An off-centre donor in a parabolic dot

The confinement has ω_x = 0.1, ω_y = 0.1 and ω_z = 0.25. In effective atomic units and without spin, H = ½p² + 0.005(x − 1)² + 0.005y² + 0.03125z² − 1/r. Enclose E, the lowest level with odd parity under y → −y and odd parity under z → −z, in the 3D continuum.

Bounds, including intermediate ones, are rounded outwards (lower ones down, upper ones up), and each ε up to which W ≥ 0 is proved is rounded down. Gaps and percentages come from the printed numbers.

Expanded, H = H₀ − 1/r with H₀ = ½p² + 0.005ρ² + 0.03125z² − 0.01x + 0.005, where ρ² = x² + y². Its normal modes have Ω = 0.1 along x; Ω = 0.1 along y, with one quantum of 0.1 for the odd parity; Ω = 0.25 along z, with one quantum of 0.25 for the odd parity. So its spectrum in the sector starts at E₀ = 0.575.

Dropping the harmonic terms leaves the Coulomb level n = 3, so E ≥ −1/18. Giving 0.19p² to the attraction puts its level n = 3 at −(1/18)/0.38. Then H₀ − 0.19p² starts at 0.575·√0.62 ≥ 0.4527. Together, E ≥ 0.3065. From above, the trial function r² e^(−λr) with nℓ, abs(m) = 3d, 1 has ⟨H⟩ = 0.5λ² − (1/3)λ + 0.005 + 0.2275/λ², and λ = 0.92 gives E ≤ 0.3904.

To prove E ≥ ε, show that H − ε has no negative eigenvalue. For a share t of the kinetic energy, write H − ε = [t(p² + λ²)/2 − 1/r] + W. The bracket is diagonal in the Sturmians, which are Coulomb functions with the common exponent λ and ⟨1/r⟩ = 1. Its entries are tλn − 1, with n = radial nodes + ℓ + 1, so only the first few are negative. If W ≥ 0, then W ≥ WP(PWP)⁻¹PW for any projector P (Aronszajn), and with P on a few Sturmians that leaves a finite matrix. For one function φ, with w = ⟨s, Wφ⟩ on each Sturmian s, the determinant changes sign, so that one negative eigenvalue is lifted, if ⟨φ, Wφ⟩ + Σw²/(tλn − 1) < 0. Sturmians left out of a table have w = 0.

Take t = 0.307, λ = 1 and ε = 0.3239. Then H₀ − 0.1535p² starts at 0.575·√0.693 ≥ 0.47866. That is at least ε + tλ²/2 = 0.4774, so W ≥ 0. For the single Sturmian φ with nℓ, abs(m) = 3d, 1,
  Wφ = [2.079/r − 0.8189 + 0.005ρ² + 0.03125z² − 0.01x]φ.
The table has each operator's element between s and φ at λ = 1. By scaling, w is their sum with the weights −0.8189, 0.005, 0.03125 and −0.01, plus 2.079 for s = φ.
s (nℓ, abs(m)) | overlap | ρ² | z² | x | w | tλn − 1 | w²/(tλn − 1)
3d, 1 | 3 | 24 | 18 | 0 | 0.3048 | −0.079 | −1.176
4d, 1 | −√6/2 | −12√6 | −9√6 | 0 | 0.1671 | 0.228 | 0.1225
4f, 2 | 0 | 0 | 0 | −2√6 | 0.04899 | 0.228 | 0.01053
5d, 1 | 0 | 24√21/7 | 18√21/7 | 0 | 0.4468 | 0.535 | 0.3731
5f, 2 | 0 | 0 | 0 | √3 | −0.01732 | 0.535 | 5.6e-4
5g, 1 | 0 | −30√14/7 | 30√14/7 | 0 | 0.4209 | 0.535 | 0.3311
6d, 1 | 0 | −6√14/7 | −9√14/14 | 0 | −0.09120 | 0.842 | 0.009878
6g, 1 | 0 | 6√35/7 | −6√35/7 | 0 | −0.1331 | 0.842 | 0.02104
The last column and ⟨φ, Wφ⟩ = 0.3048 add up to −0.0025 < 0. That lifts the bracket's only negative entry, so E ≥ 0.3239.

Now P takes all Sturmians with n ≤ N. The upper bound is Rayleigh–Ritz's in the same shells, with its own λ, and both are checked in interval arithmetic.
N | functions | λ | t | lower | upper | gap/binding | seconds, given λ
3 | 1 | 1 | 0.307 | 0.3240 | 0.391 | 0.27 | 0.05
4 | 3 | 1.3 | 0.216 | 0.3257 | 0.369 | 0.18 | 0.02
5 | 7 | 1 | 0.302 | 0.3289 | 0.3397 | 0.044 | 0.02
7 | 22 | 1.2 | 0.2375 | 0.33109 | 0.3325 | 0.0058 | 0.04
9 | 50 | 1.2 | 0.2373 | 0.331294 | 0.33146 | 6.8e-4 | 0.05
12 | 125 | 1.5 | 0.1708 | 0.3313328 | 0.3313452 | 5.1e-5 | 0.3
16 | 308 | 2 | 0.1061 | 0.33134153 | 0.33134172 | 7.8e-7 | 1
The binding energy obeys 0.24365828 ≤ E₀ − E ≤ 0.24365847, and relative gaps use its lower end. The earlier lower bounds fall short of the best upper one by 159% (free atom), 10% (shared kinetic energy) and 3.1% (one-function projection).

Keeping only the lowest angular momenta, at N = 12 and the same λ, with t searched afresh:
max ℓ | its weight in ψ at N = 16 (uncertified) | lower | upper
2 | 0.9103 | 0.3268 | 0.364
3 | 0.0127 | 0.3273 | 0.363
4 | 0.0707 | 0.33103 | 0.3351
5 | 0.0015 | 0.33106 | 0.3346
6 | 0.0044 | 0.331303 | 0.33172

At N = 12 and λ = 1.5, a small t leaves more Sturmians with tλn < 1, and a large t makes W ≥ 0 fail sooner:
t | 1/(tλ) | W ≥ 0 is proved up to ε = | lower
0.02 | 33.3 | 0.5467 | none found
0.04 | 16.7 | 0.5183 | none found
0.09 | 7.41 | 0.4472 | 0.331259
0.1708 | 3.90 | 0.3314 | 0.3313328
0.34 | 1.96 | 0.0846 | 0.084

The best Ritz function's moments (uncertified), with the first trial's in brackets, are ⟨1/r⟩ ≈ 0.269 (0.307), ⟨x²⟩ ≈ 3.53 (2.36), ⟨y²⟩ ≈ 9.91 (7.09), ⟨z²⟩ ≈ 5.33 (7.09) and ⟨x⟩ ≈ 0.439 (0).

Other levels, bounded the same way:
sector | level | lower | upper | level − E ≥ | ≤
even in y, even in z | 1 | −0.45906 | −0.45905 | −0.79041 | −0.79039
even in y, odd in z | 1 | 0.12003 | 0.12007 | −0.21132 | −0.21127
odd in y, even in z | 1 | 0.02139 | 0.02142 | −0.30996 | −0.30992

Varying a factor on the confining frequencies:
factor | E₀ | binding at least | at most
0.3 | 0.1725 | 0.14642 | 0.14644
0.7 | 0.4025 | 0.20871 | 0.20872
1 | 0.575 | 0.24365 | 0.24366
1.4 | 0.805 | 0.28231 | 0.28232